Bose–Hubbard model on the body-centred cubic lattice at fixed chemical potential: moment bootstrap

Each site of the infinite body-centred cubic lattice holds any number of bosons, n = b†b. A site has 8 neighbours.
H = −Σ_⟨ij⟩ (b_i†b_j + h.c.) + 4 Σ n_i(n_i − 1) − 3 Σ n_i.
Bound e, the lowest energy per site over all particle numbers.

Bounds and proved ranges are rounded outwards (lower ends down, upper ends up). Gaps come from the rounded bounds.

For a first lower bound, dropping (b_i − b_j)†(b_i − b_j) ≥ 0 from every bond leaves 4n(n − 1) − 11n on each site. For n = 0, 1, 2, … this convex function starts 0, −11, −14, −9, 4, so e ≥ −14.

Trial states give the upper bounds −9.529 from a mean-field product with ⟨n⟩ = 1.63 and |⟨b⟩| = 1.22; −9.548 from a product of clusters of 4 sites.

The bootstrap works with the moments of a large periodic lattice's ground state, which stays a ground state when averaged over the space group, complex conjugation and the global phase. Let 1 be a neighbour of site 0, and average over the choices. Then
e = −3⟨n⟩ + 4⟨b†²b²⟩ − 8⟨b₀†b₁⟩.
Minimizing this under constraints that the ground state obeys gives a lower bound. For any operators O, the matrix ⟨O†O′⟩ is positive (positivity), and ⟨[H, O]⟩ = 0 (stationarity). As no O can lower the energy, the matrix G(O, O′) = ½⟨O†[H, O′] + O′†[H, O]⟩ is positive too (stability). For example,
G(b, b) = 3⟨n⟩ − 8⟨b†²b²⟩ + 8⟨b₀†b₁⟩
G(b†, b†) = −3 + 13⟨n⟩ + 8⟨b†²b²⟩ − 8⟨b₀†b₁⟩
G(n, n) = 8⟨b₀†b₁⟩
G(b², b²) = −2⟨b†²b²⟩ − 16⟨b†³b³⟩ + 16⟨b₀†²b₀b₁⟩
G(b†b², b†b²) = −5⟨b†²b²⟩ − 21⟨b†³b³⟩ − 8⟨b†⁴b⁴⟩ + 16⟨b₀†²b₀b₁⟩ + 8⟨b₀†³b₀²b₁⟩
G(b†², b†²) = 4 + 104⟨n⟩ + 98⟨b†²b²⟩ + 16⟨b†³b³⟩ − 32⟨b₀†b₁⟩ − 16⟨b₀†²b₀b₁⟩
G(b, b†b²) = −5⟨b†²b²⟩ − 8⟨b†³b³⟩ + 8⟨b₀†²b₀b₁⟩

The first rung is positivity for the operators 1, b₀², b₀³, and b, b† and n on site 0 and its 8 neighbours. Later rungs add stationarity and stability, which grow with the moments in use, and these groups of operators with their adjoints (not counting any that the first rung has):
hops (16 operators): b_i†b_j, n_j on bonds at site 0
cubics (82 operators): b_i, n_i b_i, n_i b_j, b_i†b_j² on the hops' bonds
pairs (33 operators): b_i², b_i b_j there
quartics (49 operators): b_i†²b_i², b_i†²b_i b_j, n_i n_j there
integers: ⟨O†(n₀ − m)(n₀ − m − 1)O′⟩ is positive, for m = 0…3 and O of degree 2 or less
Each dual certificate is checked in interval arithmetic. Its residual is controlled by a priori bounds ⟨b†ᵏbᵏ⟩ ≤ 2.4, 3.3, 4.3, 6.9, … for k = 1, 2, …, which follow from G(bᵏ, bᵏ) ≥ 0.

Each row keeps the earlier constraints. Where there was a choice, the first column shows the gap that each candidate would leave, and the best was taken. Gaps to −9.548 are relative to the size of the best trial state's hopping energy, which is 11.9.
gap if added | added | moments | largest matrix | e ≥ | gap | seconds (other candidates excluded)
– | first rung | 11 | 10 | −14.063 | 38% | 0.04
– | stationarity and stability | 18 | 10 | −14.063 | 38% | 0.04
hops 6.7%, cubics 12%, pairs 38%, quartics 28%, integers 37% | hops | 87 | 26 | −10.349 | 6.7% | 0.1
cubics 3.9%, pairs 5.2%, quartics 3.5%, integers 6.7% | quartics | 215 | 75 | −9.969 | 3.5% | 0.6
cubics 2.9%, pairs 3.5%, integers 3.2% | cubics | 611 | 75 | −9.896 | 2.9% | 4
pairs 2.9%, integers 2.9% | pairs | 611 | 75 | −9.895 | 2.9% | 4
– | integers | 611 | 75 | −9.895 | 2.9% | 5
The last rung has 36 stationarity equations. Its gap is 5.4% without stability, 4.2% without hops, 3.9%* without quartics, 3.2% without cubics and still 2.9% without any one of stationarity, pairs or integers. An asterisk means that the solver stalled short of the optimum, and the entry is the best that was certified with those constraints or some of them.

Some optimal moments of the first and last rungs follow. They are uncertified, and quantities at an optimum use their unrounded values. Extremizing a moment on the last rung, with the energy held below the best trial state's, proves a range for it. A dash marks a first-rung moment that isn't in e, or a range that wasn't calculated.
moment | first rung | last rung | proved range
⟨n⟩ | 1.88 | 1.66 | 1.52 to 1.73
⟨b†²b²⟩ | 1.64 | 1.82 | 1.49 to 2.00
⟨b₀†b₁⟩ | 1.88 | 1.53 | 1.36 to 1.59
⟨n₀n₁⟩ | – | 2.653 | –
⟨b†³b³⟩ | – | 1.245 | –
At the last optimum, G(b, b†b²)² ≤ G(b, b) G(b†b², b†b²) reads 2.62² ≤ 2.60 × 6.97. The density is strictly between 1 and 2, which excludes a Mott insulator of integer filling. In all, −9.895 ≤ e ≤ −9.548. Fitted to the last rung's moments, the operator A ≈ b₀ + 0.41n₀b₀ − 0.17 Σ_j b_j + 0.015n₀ Σ_j b_j − 0.031 Σ_j n_j b_j has ⟨A†A⟩ = 0.000027 before rounding, against 1.7 for its first term alone, so its square is a nearly tight constraint.

With stationarity, stability, hops, quartics and cubics added, at other chemical potentials:
coefficient of Σ n | e ≥ | trial state's e | ⟨n⟩
1 | −4.33 | −4.06 | 0.97 to 1.20
−1 | −6.85 | −6.53 | 1.25 to 1.47
−5 | −13.48 | −13.09 | 1.79 to 1.99
−7 | −17.57 | −17.16 | 2.05 to 2.25